The one-dimensional exponential model of [He–H–H–H–H]²⁺

Four electrons on a continuous line repel by w(r) = exp(−r/3), in atomic units. Fixed nuclei of charges 2, 1, 1, 1 and 1 at x = −5.5, −3, 0, 1.5 and 5.5 attract each with v(x) = −2 exp(−|x + 5.5|/3) − exp(−|x + 3|/3) − exp(−|x|/3) − exp(−|x − 1.5|/3) − exp(−|x − 5.5|/3). E is the lowest singlet, and E′ the lowest triplet. Nuclear repulsion is not included.

Bounds, including those on v, orbital energies and Onsager's cost, are rounded outwards (lower ones down, upper ones up). Gaps and the percentage recovered come from the printed numbers.

Cutting the line at ±14 with Neumann conditions can only lower E, and v ≥ −0.160 outside. With one, two, three or four electrons out there, their repulsion dropped and the rest bounded as below, the energy is at least −5.765 − 0.160 = −5.925, −4.289 − 2 × 0.160 = −4.609, −2.346 − 3 × 0.160 = −2.826 or −4 × 0.160 = −0.640. So a lower bound for |x| < 14 holds on the whole line, up to −5.925.

At the nuclei, v(−5.5) = −2 − exp(−5/6) − exp(−11/6) − exp(−7/3) − exp(−11/3) = −2.717, v(−3) = −2 exp(−5/6) − 1 − exp(−1) − exp(−1.5) − exp(−17/6) = −2.519, v(0) = −2 exp(−11/6) − exp(−1) − 1 − exp(−0.5) − exp(−11/6) = −2.454, v(1.5) = −2 exp(−7/3) − exp(−1.5) − exp(−0.5) − 1 − exp(−4/3) = −2.287 and v(5.5) = −2 exp(−11/3) − exp(−17/6) − exp(−11/6) − exp(−4/3) − 1 = −1.533. Inside the cuts, orbitals 1 to 6 have energies of at least −2.346, −2.177, −1.955, −1.650, −1.390, −1.217. Dropping w gives E ≥ −2 × 2.346 − 2 × 2.177 = −9.046.

Onsager: w is positive definite, so the four electrons with countercharges 1.1, 0.8, 0.7, 0.7 and 0.3 at −5.5, −3, 0, 1.5 and 5.5 have energy ≥ 0, self-terms included. In place of their repulsion, v becomes −0.9 exp(−|x + 5.5|/3) − 0.2 exp(−|x + 3|/3) − 0.3 exp(−|x|/3) − 0.3 exp(−|x − 1.5|/3) − 0.7 exp(−|x − 5.5|/3), at a cost of ½(4 + 1.1² + 0.8² + 0.7² + 0.7² + 0.3²)w(0) + 0.49w(1.5) + 0.88w(2.5) + 0.56w(3) + 0.21w(4) + 0.56w(4.5) + 0.98w(5.5) + 0.77w(7) + 0.24w(8.5) + 0.33w(11) ≤ 4.780. The new levels inside the cuts give E ≥ −2 × 0.812 − 2 × 0.707 − 4.780 = −7.818, recovering 57% of w's effect (about 2.17).

A preliminary trial state gives E ≤ −6.86. Bazley's inequality w ≥ P[P(w + c)⁻¹P]⁻¹P − c holds for any projection P and shift c > 0. If P keeps the orbital products with energy under the cutoff −6.86 + 6c, all others stay at or above −6.86, and a finite matrix gives the bound. Projected singly, the pairs in the orbitals (1,1,2,2), even or odd under exchange, would trade means for harmonic means:
pair | number | ⟨w⟩ | 1/⟨1/(w + 0.02)⟩ − 0.02
(1,1) even | 1 | 0.618 | 0.510
(1,2) odd | 3 | 0.385 − 0.096 ≈ 0.289 | 0.226
(1,2) even | 1 | 0.385 + 0.096 ≈ 0.481 | 0.326
(2,2) even | 1 | 0.529 | 0.332
First order is about −9.046 + 0.618 + 3 × 0.289 + 0.481 + 0.529 ≈ −6.551. The cutoff −6.74 keeps 136 singlets and gives −6.879. The best trial state's main configurations in the first eight orbitals have these uncertified weights.
orbitals | energy | in that matrix's lowest state | in the best trial state
(1,1,2,2) | −2 × 2.346 − 2 × 2.177 = −9.046 | 0.4980 | 0.4953
(1,1,2,4) | −2 × 2.346 − 2.177 − 1.650 = −8.519 | 0.1445 | 0.1455
(1,2,2,3) | −2.346 − 2 × 2.177 − 1.955 = −8.655 | 0.1160 | 0.1120
(1,1,2,3) | −2 × 2.346 − 2.177 − 1.955 = −8.824 | 0.1016 | 0.1013
(1,1,2,5) | −2 × 2.346 − 2.177 − 1.390 = −8.259 | 0.0466 | 0.0480
(1,1,2,6) | −2 × 2.346 − 2.177 − 1.217 = −8.086 | 0.0201 | 0.0208
(1,2,2,5) | −2.346 − 2 × 2.177 − 1.390 = −8.090 | 0.0182 | 0.0183
all others | – | 0.0550 | 0.0588

Rayleigh–Ritz with walls at ±14 gives upper bounds, and gaps are relative to w's effect, 2.17.
c | cutoff | Neumann states | lower | upper | gap | time
0.02 | −6.74 | 136 | −6.8785 | −6.8707 | 0.36% | 70 ms
0.15 | −5.96 | 376 | −6.8754 | −6.8720 | 0.16% | 0.17 s
0.3 | −5.06 | 981 | −6.8743 | −6.8724 | 0.088% | 0.68 s
So −6.8743 ≤ E ≤ −6.8724. The trial state has ⟨Σw⟩ ≈ 1.89 and largest natural occupations 1.957, 1.917, 0.080, 0.037, with 1.42, 0.68, 0.84, 0.92 and 0.14 electrons nearest to x = −5.5, −3, 0, 1.5 and 5.5.

The same method encloses the other state.
state | bound without w (inside the cuts) | main orbitals and weight | lower | upper | minus E
lowest triplet | −8.824 | (1,1,2,5), 29% | −6.7494 | −6.7480 | [0.1230, 0.1263]

Moving the five nuclei gives:
spacings | nuclear repulsion | that plus E | E′ − E
1.5, 2, 0.5, 3 | 5.1907 | [−3.5215, −3.5191] | [0.2255, 0.2297]
2, 2.5, 1, 3.5 | 3.9865 | [−3.7019, −3.6998] | [0.1731, 0.1774]
2.5, 3, 1.5, 4 | 3.11386 | [−3.7605, −3.7585] | [0.1230, 0.1263]
3, 3.5, 2, 4.5 | 2.4668 | [−3.7638, −3.7608] | [0.0788, 0.0845]
4, 4.5, 3, 5.5 | 1.5999 | [−3.7098, −3.7056] | [0.0230, 0.0313]
So along this path the total has a local minimum between (2.5, 3, 1.5, 4) and (4, 4.5, 3, 5.5).